Casimir inequalities for the spin-(1, 5/2, 1) Heisenberg ladder with decorated rungs

Each cell n ∈ ℤ has spins aₙ, bₙ and cₙ of lengths 1, 5/2 and 1 (ħ = 1), and

H = Σₙ [aₙ·aₙ₊₁ + cₙ·cₙ₊₁ + aₙ·bₙ + bₙ·cₙ].

Bound the ground-state energy per cell, e, in exact rationals by adding angular momenta.

Bounds and percentage ranges are rounded outwards (lower ends down, upper ends up), but a fraction's decimal after ≈ is rounded to the nearest. The gap and percentages come from the printed bounds.

Averaged over n, let x = ⟨aₙ·aₙ₊₁ + cₙ·cₙ₊₁⟩/2 and y = ⟨aₙ·bₙ + bₙ·cₙ⟩/2, so that e = 2x + 2y. A block here is two groups of spins, with one coupling inside each and one between them. The pairs in a group of total length A add up to [A(A + 1) − Σs(s + 1)]/2, and groups of lengths A ≥ B have a scalar product in [−B(A + 1), AB]. A block's lowest level, averaged over its images under the lattice's symmetries, is a linear inequality on the means, and a linear program combines these.

Single bonds give x ≥ −2 and y ≥ −7/2, so e ≥ −4 − 7 = −11.

Blocks of three spins:
- a₁·(b₁ + a₂) ≥ −1×(7/2 + 1), so x + y ≥ −9/2 (the last optimum had −11/2).
Then e = 2(x + y) ≥ −9. An optimal point is x = −3/2, y = −3. Such blocks of four, five or six gain nothing in x and y alone.

All two-group blocks of up to six among seven consecutive spins (ordered a₁, b₁, c₁, a₂, …), with 10 unknowns, stay at −9.

From above, take products of blocks in which two groups at full length are coupled to their least total spin. The projection theorem gives the moments, and a bond between blocks has their product. Periods of 1, 2 and 3 cells were searched.
- Single spins, repeated every two cells: point a₁, c₁, b₂ up and b₁, a₂, c₂ down. Then x = −1 and y = −5/2, so e ≤ −7.
- Pairs: nothing lower was found.
- Up to five spins, repeated every two cells: couple b₁ + a₂ (spin 7/2) with a₁ to total spin 5/2, pointing up, so that ⟨a₁·b₁⟩ = −45/14, ⟨a₁·a₂⟩ = −9/7, ⟨bᶻ₁⟩ = 225/98, ⟨aᶻ₂⟩ = 45/49 and ⟨aᶻ₁⟩ = −5/7; couple c₁ + b₂ (spin 7/2) with c₂ to total spin 5/2, pointing down, so that ⟨c₁·c₂⟩ = −9/7, ⟨b₂·c₂⟩ = −45/14, ⟨cᶻ₁⟩ = −45/49, ⟨bᶻ₂⟩ = −225/98 and ⟨cᶻ₂⟩ = 5/7. Then x = (−2×9/7 − 2×225/343)/4 = −333/343 and y = (−2×45/14 − 2×10125/4802)/4 = −6390/2401, so e ≤ −17442/2401 ≈ −7.2645.

Numerically, weighted clusters of 7 spins certify e ≥ −8.707 (0.2 s for the best cluster tried), and a matrix-product state of bond dimension 32 certifies e ≤ −8.371 (1 s). The gap between the rational bounds −9 and −17442/2401 is 1.74, about 21% of |e| ≈ 8.371. By the numerical bounds, the rational lower bound's own error is 16 to 37% of that gap.

The matrix-product state has x = −0.986 and y = −3.200 (uncertified).

With coupling J on the y bonds, e = 2x + 2Jy. Other blocks then matter too:
- a₂·(a₁ + a₃) ≥ −1×(2 + 1), so x ≥ −3/2.
- a₂·(a₁ + b₂ + a₃) ≥ −1×(9/2 + 1), so 2x + y ≥ −11/2.

J | optimal x, y | e ≥
0 to 1/2 | −3/2, −5/2 | −3 − 5J
1/2 to 4 | −1, −7/2 | −2 − 7J